Jaynes–Cummings–Hubbard model on the cross-linked ladder at filling 2

Each site of the infinite cross-linked ladder (two legs, with both diagonals in every square) holds any number of photons a, and one two-level atom with lowering operator σ, so that n = a†a + σ†σ counts excitations. A site has 2 leg bonds, 1 rung bond and 2 diagonal bonds.
H = −Σ_leg K_ij − ½ Σ_rung K_ij − Σ_diagonal K_ij + Σ u_i, with K_ij = a_i†a_j + h.c. and u = −100(a†σ + σ†a).
Bound e, the lowest energy per site at mean density ⟨n⟩ = 2.

Bounds and percentage ranges are rounded outwards (lower ends down, upper ends up). Gaps and other percentages come from the printed numbers.

Anderson's bound writes H as a sum of overlapping cluster Hamiltonians h, each at least its lowest level. A chemical potential handles the density: replacing u by v = u + 40n shifts e by 80. Each h conserves N = Σ n, so small N can be diagonalized (levels at or near the minimum are rounded down, to certified floors). For the tail of large N, h is bounded by a sum of one-site floors, since ±K_ij ≤ n_i + n_j, and a tangent to the lower polariton, −100√n, gives u ≥ −103 − (2500/103)n.
A leg bond has h = −K₁₂ + (2/9)(v₁ + v₂). For N = 0…6 the lowest levels are 0, −13.839, −26.778, −28.517, −29.1521, −28.744, −27.621. For whole n the floor is (257/103)n − 206/9 ≥ 2.4n − 206/9 on each end, so h ≥ 2.4N − 412/9, which is at least −28.9778 from N = 7 on.
A rung bond has 1/2 times the h of a leg bond.
A diagonal bond has the same h as a leg bond.
So e ≥ −80 − 29.1521 + 1/2 × (−14.5761) − 29.1521 ≥ −145.593.

Trial states bound e from above. The best Gutzwiller product of one-site states that was found has probabilities P(0), P(1), … ≈ 0.001, 0.227, 0.566, 0.185, 0.020, 0.001, <0.001, … with |⟨a⟩| = 1.08 and |⟨σ⟩| = 0.38. From its unrounded amplitudes, on-site energy −139.063 and hopping −5.205 give e ≤ −144.268. Products of clusters of 2 sites, holding 1/2 of the diagonal bonds, give −144.293. Matrix-product states of bond dimension 2, 4, 8 and 12 give −144.405, −144.454, −144.456 and −144.463.

In the table, a cluster's bonds first have equal weights within a class, each with its share of its ends. Then each u, n and bond gets its own weight. The chemical potential is optimized for every entry. Sectors up to the listed N (lower for a row's smaller clusters) are certified one by one, on symmetric states, which hold the lowest level by Perron–Frobenius. A 4-clique is four mutually bonded sites, and also counts as two triangles on one bond. Gaps from the reweighted bounds to −144.463 are relative to T = 5.28, the size of the hopping energy in the matrix-product state.
clusters | sites | N ≤ | states in the largest sector | e ≥ (equal) | e ≥ (reweighted) | gap | seconds
bonds | 2, 2, 2 | 18 | 37 | −145.593 | −145.593 | 21% | 0.3
pairs of adjacent bonds of one class + rung bonds | 3, 3, 2 | 17 | 596 | −145.178 | −145.148 | 13% | 3
triangles | 3 | 14 | 786 | −145.104 | −145.092 | 12% | 1
4-cliques | 4 | 14 | 1869 | −144.885 | −144.885 | 8.0% | 0.4
two triangles on one bond | 4, 4, 4 | 18 | 8149 | −144.887 | −144.886 | 8.0% | 8

At the optimum the 4-site cluster has N = 8, and P(n) ≈ 0.001, 0.195, 0.618, 0.175, 0.011, <0.001, …, against <0.001, 0.217, 0.583, 0.182, 0.017, 0.001, <0.001, … in the matrix-product state. Thus −144.885 ≤ e ≤ −144.463, and the Gutzwiller bound is too high by 3.6% to 12% of T.

With the hopping scaled by s, using reweighted 4-cliques:
s | e ≥ | Gutzwiller e ≤
1/4 | −141.651 | −141.421
1/2 | −142.420 | −141.941
3/4 | −143.568 | −143.017
5/4 | −146.283 | −145.604
3/2 | −147.729 | −146.991
2 | −150.710 | −149.864
As e is concave in s, the true hopping energy at s = 1 is at least (−150.71 + 144.463)/1 = −6.247 and at most (−144.463 + 142.42)/0.5 = −4.086.